Forces and potentials from energy bounds for ¹A′ and ³A′ in BHe₂⁷⁺ (isosceles triangle with apex angle 120°, R = 0.8 bohr)

Two electrons move in the continuum around fixed nuclei: B and He(2) are each a distance R from He(1), at an angle of 120°, where R = 0.8. In atomic units Ĥ = h₁ + h₂ + 1/r₁₂, with h = −∇²/2 − 5/r_B − 2/r_He(1) − 2/r_He(2). Energies omit the nuclear repulsion, 4/0.8 + 10/0.8 + 10/1.3856 ≈ 24.717. The point group is Cs, with B at (0.47, 0, 0), He(1) at (−0.29, −0.26, 0) and He(2) at (−0.89, 0.26, 0). In each of the sectors ¹A′ (totally symmetric) and ³A′, the levels are E₀ ≤ E₁ ≤ …, with each multiplet counted once. What does an enclosure of E₀ prove about the exact state?

Bounds are rounded outwards (lower ones and ρ down, upper ones up), and the factor 2λ + 2c − s is rounded up. Relative widths come from the printed numbers.

Certified lower bounds on the levels of h include −16.522 (1a′), −9.608 (2a′), −6.977 (3a′) and −5.905 (4a′). Their sums bound the levels of Ĥ, as the repulsion is positive. Bazley's projection, 1/r₁₂ ≥ (Q r₁₂ Q)⁻¹ with Q spanned by the pairs of 20 orbitals, restores part of it:

sector | some low configurations without repulsion | Bazley's E₀ ≥ | Bazley's E₁ ≥
¹A′ | (1a′)² −33.044, 1a′ 2a′ −26.130, 1a′ 3a′ −23.499 | −30.429 | −24.879
³A′ | 1a′ 2a′ −26.130, 1a′ 3a′ −23.499, 1a′ 4a′ −22.427 | −25.052 | −22.467

A normalized ψ of K correlated Gaussians has λ = ⟨Ĥ⟩ and r = (Ĥ − λ)ψ. Even with half its kinetic energy, h is certified to stay above −32. So with T the electrons' kinetic energy and any s > 0, Ĥ + c ≥ (T + s)/2 for c = 64 + s/2. Given ρ ≤ E₁ and μ ≥ ⟨r|(Ĥ + c)⁻¹|r⟩, the weighted Temple inequality bounds λ − E₀ by ε = μ(ρ + c)/(ρ − λ). Where Bazley's bound on E₀ is closer, ε is the distance to that. The part χ of ψ orthogonal to the exact state lies above ρ and has ⟨χ|Ĥ − E₀|χ⟩ ≤ ε, so ‖χ‖² ≤ b = ε/(ρ − λ) and ⟨χ|T|χ⟩ ≤ τ = 2ε + (2λ + 2c − s)b. By hydrogen's inequality ⟨χ|1/r|χ⟩ ≤ ‖χ‖‖∇χ‖, its 1/r₁₂ is at most √(bτ), and its Σ1/r over both electrons twice that. For an operator A ≥ 0, √⟨A⟩ obeys the triangle inequality, so the exact mean lies between the two values (√⟨ψ|A|ψ⟩ ± √⟨χ|A|χ⟩)², once the larger is divided by 1 − b. Each step is rounded outwards, with μ covering the rounding of λ, and each ± has one more unit in its last digit for the rounding of the root before it.

¹A′ has ρ = −24.879, s = 20 and c = 74. Some smaller bases give:

K | λ | μ | ε | b | τ | √(T in ψ) ± √τ | exact T
32 | −30.1285 | 0.00240 | 0.0225 | 0.00429 | 0.336 | 4.637 ± 0.581 | [16, 28]
64 | −30.12944 | 0.000249 | 0.00233 | 0.000444 | 0.0348 | 4.637 ± 0.188 | [19.7, 23.3]
128 | −30.129535 | 2.37×10⁻⁵ | 0.000222 | 4.23×10⁻⁵ | 0.00331 | 4.6370 ± 0.0577 | [20.9, 22.1]

At K = 256 (26 s), λ = −30.1295437 and μ = 3.59×10⁻⁶. Rounding up, ε = 0.0000336, b = 0.0000336/5.2505437 = 6.40×10⁻⁶, τ = 2·0.0000336 + 67.75·6.40×10⁻⁶ = 0.000501 and √(bτ) = 5.67×10⁻⁵.

A | mean in ψ | its root ± √(bound in χ) | exact mean | relative width
T | 21.50189 | 4.6370 ± 0.0225 | [21.29, 21.72] | 2.0%
1/r₁₂ | 2.743785 | 1.65644 ± 0.00754 | [2.718, 2.769] | 1.9%
Σ1/r_B | 9.18762 | 3.0311 ± 0.0108 | [9.12, 9.26] | 1.5%
Σ1/r_He(1) | 2.71320 | 1.6472 ± 0.0108 | [2.677, 2.749] | 2.7%
Σ1/r_He(2) | 1.50535 | 1.2269 ± 0.0108 | [1.478, 1.532] | 3.6%

³A′ has ρ = −22.467, s = 20 and c = 74. Some smaller bases give:

K | λ | μ | ε | b | τ | √(T in ψ) ± √τ | exact T
32 | −25.017 | 0.0108 | 0.035 | 0.0138 | 1.15 | 4.13 ± 1.09 | [9, 28]
64 | −25.0217 | 0.00139 | 0.0281 | 0.0110 | 0.914 | 4.133 ± 0.958 | [10, 27]
128 | −25.02234 | 0.000154 | 0.00311 | 0.00122 | 0.102 | 4.133 ± 0.321 | [14.5, 19.9]

At K = 256 (25 s), λ = −25.022398 and μ = 2.38×10⁻⁵. Rounding up, ε = 0.000480, b = 0.000480/2.555398 = 0.000188, τ = 2·0.000480 + 77.96·0.000188 = 0.0157 and √(bτ) = 0.00172.

A | mean in ψ | its root ± √(bound in χ) | exact mean | relative width
T | 17.0836 | 4.133 ± 0.127 | [16.0, 18.2] | 13%
1/r₁₂ | 1.07165 | 1.0352 ± 0.0416 | [0.98, 1.16] | 17%
Σ1/r_B | 6.21732 | 2.4935 ± 0.0588 | [5.92, 6.52] | 9.7%
Σ1/r_He(1) | 3.66581 | 1.9146 ± 0.0588 | [3.44, 3.90] | 13%
Σ1/r_He(2) | 2.37970 | 1.5426 ± 0.0588 | [2.20, 2.57] | 16%

The total energy E is E₀ ∈ [λ − ε, λ] plus the centres' own [24.7168, 24.7169]. The virial theorem gives the force on a uniform stretch, −R dE/dR = E + ⟨T⟩:

state | E | E + ⟨T⟩ | dE/dR | the frame tends to
¹A′ | [−5.4128, −5.4126] | [15.8772, 16.3074] | [−20.39, −19.84] | expand
³A′ | [−0.3061, −0.3054] | [15.6939, 17.8946] | [−22.4, −19.6] | expand

The exact means are ordered as follows.
T: ³A′ < ¹A′
1/r₁₂: ³A′ < ¹A′
Σ1/r_B: ³A′ < ¹A′
Σ1/r_He(1): ¹A′ < ³A′
Σ1/r_He(2): ¹A′ < ³A′